NO¹³⁺ at a bond length of 0.2: a two-sided bound from Temple's inequality, with a James–Coolidge function

Electrons 1 and 2 move around two fixed nuclei on the z axis: A, of charge 8, at z = −0.1, and B, of charge 7, at z = 0.1. Electron 1's distances from them are a₁ and b₁, electron 2's are a₂ and b₂, u is the distance between the electrons, and ∇ acts on the coordinates of both. E is the ground-state energy. In atomic units, without the constant Coulomb energy between A and B,
  H = −∇²/2 + V, with V = −8/a₁ − 8/a₂ − 7/b₁ − 7/b₂ + 1/u.
The task is to bound E from both sides, without a basis set. Proved bounds are rounded outwards at each step, starting from unrounded values, and the window comes from the printed bounds.

Use the prolate spheroidal coordinates λ₁ = (a₁ + b₁)/0.2 and μ₁ = (a₁ − b₁)/0.2, let p₁ = λ₁² − μ₁², and likewise for electron 2, so that V = 1/u − 150λ₁/p₁ − 150λ₂/p₂ + 10μ₁/p₁ + 10μ₂/p₂. The ground state is unique and positive, so it is a function of λ₁, μ₁, λ₂, μ₂ and u that is symmetric in 1 and 2. With Δ = ∇²,
  |∇λ₁|² = 100(λ₁² − 1)/p₁, |∇μ₁|² = 100(1 − μ₁²)/p₁, |∇u|² = 2, Δλ₁ = 200λ₁/p₁, Δμ₁ = −200μ₁/p₁, Δu = 4/u,
  ∇λ₁·∇u = (λ₁(p₁ − λ₂² − μ₂² + 100u²) + 2λ₂μ₁μ₂)/(2up₁),
  ∇μ₁·∇u = −(μ₁(−p₁ − λ₂² − μ₂² + 100u²) + 2λ₁λ₂μ₂)/(2up₁),
and likewise with 1 and 2 exchanged. The other products of gradients are 0.

Let E₁ be the next level among states of this form. On these states (H − E)(H − E₁) ≥ 0, as no level lies between. For a trial state with mean ⟨H⟩ < E₁ and variance σ² = ⟨H²⟩ − ⟨H⟩², that gives
  ⟨H⟩ − σ²/(E₁ − ⟨H⟩) ≤ E ≤ ⟨H⟩ (Temple's inequality).
E₁ may be replaced by a proved lower bound that is still above ⟨H⟩, but not by a variational estimate, which is too high. So first bound E₁ from below.

Leaving out the repulsion can only lower each level, and leaves sums of two orbital energies. The two orbitals have opposite angular momenta about the axis, and a larger angular momentum costs more. The lowest such state of this form is 1σ², and every other is at least as high as 1σ2σ or 1π².

To bound the orbital energies from below, let T = (k² − ∇²)/2 for one electron, and let −U be its attraction to the nuclei. By the Birman–Schwinger principle, it has as many levels below −k²/2 as kT⁻¹U has eigenvalues above k. For one nucleus of charge Z, that operator's eigenvalues are Z/n, and its eigenfunctions are the Sturmians of shell n, which are hydrogen-like orbitals that all have the exponent k. Keep the shells n ≤ N on each nucleus, and raise its other eigenvalues to Z/(N + 1). The result is the constant 15/(N + 1) plus an operator of finite rank, whose eigenvalues come from the Sturmians' overlaps, such as (1 + kR) exp(−kR) for two 1s Sturmians a distance R apart. Solving for k, separately for each parity in x and y, gives these lower bounds:
  orbital | N = 1 | N = 2 | N = 3
  1σ | −76.64 | −72.13 | −71.17
  2σ | −46.44 | −37.84 | −36.09
  1π | −28.14 | −25.79 | −25.52
Those for N = 3 were verified in interval arithmetic. They give −107.26 for 1σ2σ and −51.04 for 1π², which proves E₁ ≥ −107.26.

Now take ψ = P exp(−S), with P a polynomial and S = α(λ₁ + λ₂) + β(μ₁ + μ₂). Then
  Hψ = (WP + ∇S·∇P − ΔP/2) exp(−S), with W = V + ΔS/2 − |∇S|²/2.
If every term of P has a factor 1 + u/2 or u², the pole 1/u cancels. The variance is the mean square of Hψ/ψ − ⟨H⟩, the deviation of the local energy. The tables of regions show where that is large, but do not steer the search. Each round screens the unused terms in a fixed list of 46, with rough integrals and exponents. It shortlists the three that look best and, at random, up to three that look poorer, optimizes these more accurately, and keeps whichever gives the least σ². From round 4 on, it also keeps the runner-up, not counting near-ties, if that cuts σ² by a further 12% or so. For each state that is kept, P is optimized again after S is rounded. These rounds are only computed, and the last state is then treated rigorously.

Start with S = 1.1(λ₁ + λ₂) + 0.3(μ₁ + μ₂) and P = 1 + u/2.
Then ⟨H⟩ ≈ −133.5 and σ² ≈ 470. Temple's correction is about 470/26 ≈ 18.

Round 1. Of five regions, which may overlap, these have the largest shares of the variance:
  region | probability | share of σ² | mean deviation there
  an electron within 0.05 of a nucleus | 12% | 68% | −24
  μ₁μ₂ > 0.4 | 11% | 19% | −13
  μ₁μ₂ < −0.4 | 9% | 28% | −23
With the parameters that minimize σ² for each shortlisted term:
  term | its coefficient | ⟨H⟩ | σ²
  (1 + u/2)(λ₁μ₁² + λ₂μ₂²) | 0.25 | −134.90 | 92.0
  (1 + u/2)(λ₁μ₂² + λ₂μ₁²) | 0.12 | −135.11 | 89.8
  (1 + u/2)(λ₁ + λ₂) | no gain (meaning under about 1%)
  u³(μ₁²μ₂ + μ₁μ₂²) | no gain
  (1 + u/2)(μ₁² + μ₂²) | 0.28 | −135.30 | 12.8
Keep (1 + u/2)(μ₁² + μ₂²). Rounded, S = 1.09(λ₁ + λ₂) + 0.11(μ₁ + μ₂) and P = (1 + u/2)(1 + 0.27(μ₁² + μ₂²)).
Then ⟨H⟩ ≈ −135.30 and σ² ≈ 13. Temple's correction is about 13/28 ≈ 0.46.

Round 2. Of five regions, which may overlap, these have the largest shares of the variance:
  region | probability | share of σ² | mean deviation there
  u < 0.1 | 8% | 23% | −3
  an electron within 0.05 of a nucleus | 13% | 41% | within ±0.5
  μ₁μ₂ > 0.4 | 11% | 26% | −2
With the parameters that minimize σ² for each shortlisted term:
  term | its coefficient | ⟨H⟩ | σ²
  u³(μ₁² + μ₂²) | −0.24 | −135.31 | 12.5
  u²(λ₁ + λ₂) | −0.10 | −135.34 | 9.76
  u² | −0.67 | −135.34 | 8.86
  u³ | −0.91 | −135.33 | 10.5
Keep u². Rounded, S = 1.07(λ₁ + λ₂) + 0.11(μ₁ + μ₂) and P = (1 + u/2)(1 + 0.28(μ₁² + μ₂²)) − 0.7u².
Then ⟨H⟩ ≈ −135.34 and σ² ≈ 8.9. Temple's correction is about 8.9/28 ≈ 0.32.

Round 3. Of five regions, which may overlap, these have the largest shares of the variance:
  region | probability | share of σ² | mean deviation there
  u < 0.1 | 8% | 21% | −1.8
  an electron within 0.05 of a nucleus | 13% | 53% | within ±0.5
  μ₁μ₂ > 0.4 | 11% | 27% | −0.2
With the parameters that minimize σ² for each shortlisted term:
  term | its coefficient | ⟨H⟩ | σ²
  (1 + u/2)(λ₁² + λ₂²) | −0.0041 | −135.35 | 8.49
  μ₁μ₂u² | −0.41 | −135.34 | 8.01
  (1 + u/2)(λ₁λ₂μ₁ + λ₁λ₂μ₂) | no gain
  u³(λ₁μ₂ + λ₂μ₁) | no gain
  u²(λ₁²μ₁ + λ₂²μ₂) | no gain
  (1 + u/2)(μ₁³ + μ₂³) | 0.011 | −135.34 | 8.34
Keep μ₁μ₂u². Rounded, S = 1.07(λ₁ + λ₂) + 0.11(μ₁ + μ₂) and P = (1 + u/2)(1 + 0.28(μ₁² + μ₂²)) − 0.8u² − 0.4μ₁μ₂u².
Then ⟨H⟩ ≈ −135.34 and σ² ≈ 8.2. Temple's correction is about 8.2/28 ≈ 0.29.

Round 4. Of five regions, which may overlap, these have the largest shares of the variance:
  region | probability | share of σ² | mean deviation there
  u < 0.1 | 8% | 20% | −1.1
  an electron within 0.05 of a nucleus | 13% | 53% | 1
  μ₁μ₂ > 0.4 | 11% | 24% | −0.2
With the parameters that minimize σ² for each shortlisted term:
  term | its coefficient | ⟨H⟩ | σ²
  λ₁λ₂u² | no gain
  u²(λ₁μ₁² + λ₂μ₂²) | −0.097 | −135.35 | 7.44
Two more, within 2% of the best, are left out of the table.
Keep u²(λ₁μ₁² + λ₂μ₂²). Rounded, S = 1.07(λ₁ + λ₂) + 0.11(μ₁ + μ₂) and P = (1 + u/2)(1 + 0.28(μ₁² + μ₂²)) − 0.6u² − 0.5μ₁μ₂u² − 0.1u²(λ₁μ₁² + λ₂μ₂²).
Then ⟨H⟩ ≈ −135.34 and σ² ≈ 7.5. Temple's correction is about 7.5/28 ≈ 0.27.

Round 5. Of five regions, which may overlap, these have the largest shares of the variance:
  region | probability | share of σ² | mean deviation there
  u < 0.1 | 8% | 23% | −1.5
  an electron within 0.05 of a nucleus | 13% | 56% | 1
  μ₁μ₂ > 0.4 | 11% | 26% | −0.7
With the parameters that minimize σ² for each shortlisted term:
  term | its coefficient | ⟨H⟩ | σ²
  (1 + u/2)(μ₁³ + μ₂³) | 0.011 | −135.35 | 6.91
  (1 + u/2)(λ₁μ₂ + λ₂μ₁) | no gain
  u²(μ₁³ + μ₂³) | 0.086 | −135.35 | 7.18
  (1 + u/2)(λ₁² + λ₂²) | −0.0028 | −135.35 | 7.26
  (1 + u/2)(λ₁μ₁ + λ₂μ₂) | no gain
  u³(μ₁²μ₂ + μ₁μ₂²) | no gain
Keep (1 + u/2)(μ₁³ + μ₂³). Rounded, S = 1.07(λ₁ + λ₂) + 0.12(μ₁ + μ₂) and P = (1 + u/2)(1 + 0.28(μ₁² + μ₂²) + 0.009(μ₁³ + μ₂³)) − 0.6u² − 0.5μ₁μ₂u² − 0.1u²(λ₁μ₁² + λ₂μ₂²).
Then ⟨H⟩ ≈ −135.35 and σ² ≈ 7.0. Temple's correction is about 7.0/28 ≈ 0.25.
In one more round, the best shortlisted term cuts σ² by less than 4%, so stop here.

For the last state kept, Neumann's expansion of 1/u reduces the integrals to one dimension, where they were enclosed in interval arithmetic. One term of (Hψ)² has a factor 1/u², which that expansion can't treat. It is the square of a vector's component along the line between the electrons, and where they are close it was bounded by the whole vector's square, which adds a little to the variance. The result is ⟨H⟩ ≈ −135.3473 and σ² ≤ 6.99. Temple's correction is at most 6.99/28.0 ≤ 0.250, which proves −135.598 ≤ E ≤ −135.347, a window of 0.25.